⁷²Kr in the p3/2–f5/2–p1/2 shell model with a quadrupole force, spin 0

⁷²Kr is modelled as eight protons and eight neutrons outside an inert ⁵⁶Ni core, in the finite basis of the orbits 1p3/2, 0f5/2 and 1p1/2 at ε = 0, 0.8 and 1.1 MeV. They interact only through the force −0.05 MeV·(r₁r₂/b²)² P₂(cos θ₁₂) between distinct nucleons, for oscillator orbitals of length b. Bound E, the lowest of the 1,161 levels with spin I = 0.

Bounds are rounded outwards (lower ones down, upper ones up). Gaps come from the printed numbers, and each set of other percentages is rounded to sum to 100%, counting any unlisted rest.

Diagonal elements of the interaction V, in MeV:
p3/2–p3/2, J = 0…3: −0.203, −0.041, 0.121, −0.041
p3/2–f5/2, J = 1…4: −0.174, 0.050, 0.101, −0.075 (T = 0) and −0.150, −0.004, 0.154, −0.041 (T = 1)
p3/2–p1/2, J = 1, 2: −0.203, −0.041 (T = 0) and 0.203, 0.041 (T = 1)
f5/2–f5/2, J = 0…5: −0.231, −0.152, −0.023, 0.096, 0.116, −0.083
f5/2–p1/2, J = 2, 3: 0.028, −0.140 (T = 0) and −0.028, 0.140 (T = 1)
p1/2–p1/2, J = 0, 1: 0, 0
Between J = 0 pairs in p3/2, f5/2, p1/2, V ≈ [−0.203, −0.049, −0.286; −0.049, −0.231, −0.242; −0.286, −0.242, 0].

Average over all determinants of protons (p3/2)⁴ (f5/2)⁴, neutrons (p3/2)⁴ (f5/2)⁴. Pair counts times means of the unrounded V, isospin 0 then 1, are 10·(−0.0405) + 18·0.0675 for p3/2–p3/2, 16·(−0.0100) + 48·0.0100 for p3/2–f5/2 and (28/3)·(−0.0331) + (56/3)·0.0463 for f5/2–f5/2. With Σε = 6.4, this centroid, taken without regard to spin, is 8.09.

H is the sum over 120 pairs of V + (ε₁ + ε₂)/15, whose lowest eigenvalues, with their (J, T), are at least −0.456 (0, 1), −0.438 (1, 0), −0.364 (1, 0), −0.302 (2, 0), −0.284 (2, 1) and −0.228 (3, 0). So E ≥ 120·(−0.456) ≥ −54.72. By Yang's bound one pair state holds at most 16·10/(2·24) = 10/3 pairs, so filling the multiplets gives E ≥ 10·(−0.456) + 10·(−0.438) + 10·(−0.364) + (50/3)·(−0.302) + 50·(−0.284) + (70/3)·(−0.228) ≥ −37.14.

Minimizing ⟨H⟩ over two-body density matrices that obey necessary conditions gives a lower bound. Coupled to good angular momentum, the matrix has 63 entries, with ⟨I²⟩ = 0. D, Q and G require ⟨O†O⟩ ≥ 0 for O = aa, a†a† and a†a, and T1 and T2 require ⟨O†O + OO†⟩ ≥ 0 for a†a†a† and a†a†a, in blocks labelled by the rank and isospin of O. Where a row's optimum clearly violates a block not yet imposed, one is named.
conditions | blocks, largest size | E ≥ | gap | violated eigenvalue | time
D | 10, 5 | −36.78 | 2178% | G(0, 1): −13 | 50 ms
DQ | 20, 5 | −1.72 | 398% | G(0, 1): −2.8 | 70 ms
DG | 22, 8 | 2.89 | 164% | Q(3, 0): −0.20 | 0.1 s
DQG | 32, 8 | 4.65 | 75% | T2(1/2, 1/2): −0.17 | 0.1 s
+T1 | 45, 22 | 4.94 | 60% | T2(3/2, 1/2): −0.080 | 0.3 s
+T2 | 60, 66 | 5.56 | 28% | – | 1 s
From above, diagonalization (28,503 states, 5 s) gives 6.12. So 5.56 ≤ E ≤ 6.12 MeV, with the lower bound from the +T2 row, whose own certificate isn't printed. Gaps to that upper bound are shares of 1.97 MeV, the trial state's gain below the centroid.

In the trial state, the DQG certificate's squares make up its gap of 1.47 MeV (Q 58%, G 42%). Of its 12 G blocks, these matter most. Listed, from unrounded values, are the lowest eigenvalue at the DQ optimum, the MeV lost if the block is dropped, its squares' value in the trial state, and the main transitions in its leading square (where that is well determined).
block | eigenvalue | loss | value | transitions
(0, 1) | −2.80 | 0.56 | 0.01 | 40% p3/2→p3/2, 35% f5/2→f5/2, 25% p1/2→p1/2
(1, 1) | −0.91 | 0.43 | 0.14 | 45% f5/2→p3/2, 23% p1/2→p1/2, 17% f5/2→f5/2
(1, 0) | −0.64 | 0.42 | 0.05 | –
(2, 0) | −1.83 | 0.12 | 0.07 | 53% p1/2→p3/2, 18% p1/2→f5/2, 12% f5/2→p3/2
(3, 1) | −0.28 | 0.10 | 0.15 | 69% p1/2→f5/2, 14% f5/2→f5/2, 9% f5/2→p1/2
(3, 0) | −0.85 | 0.094 | 0.04 | 59% p1/2→f5/2, 11% f5/2→f5/2, 10% f5/2→p1/2
(2, 1) | −1.39 | 0.047 | 0.12 | 58% p1/2→p3/2, 12% f5/2→p1/2, 12% f5/2→p3/2
(0, 0) | 0.34 | 0.0071 | 0.02 | –

The orbits' occupations (uncertified), and the number of pairs in the fullest J = 0 isotriplet:
optimum | p3/2 | f5/2 | p1/2 | pairs
DQ | 6.55 | 8.18 | 1.27 | 3.59
DQG | 6.77 | 7.98 | 1.25 | 2.84
+T1 | 7.04 | 7.94 | 1.02 | 3.20
+T2 | 7.13 | 7.82 | 1.06 | 2.70
diagonalization | 7.56 | 7.57 | 0.87 | 2.94

With ⟨H⟩ ≤ 6.13 (just above the upper bound) added, the last rung proves that the lowest state has, on average, 5.70 to 7.94 nucleons in p3/2, 6.59 to 8.99 in f5/2 and 0.25 to 2.17 in p1/2. So p3/2 holds at least 0.06 fewer than the 8 of simple filling.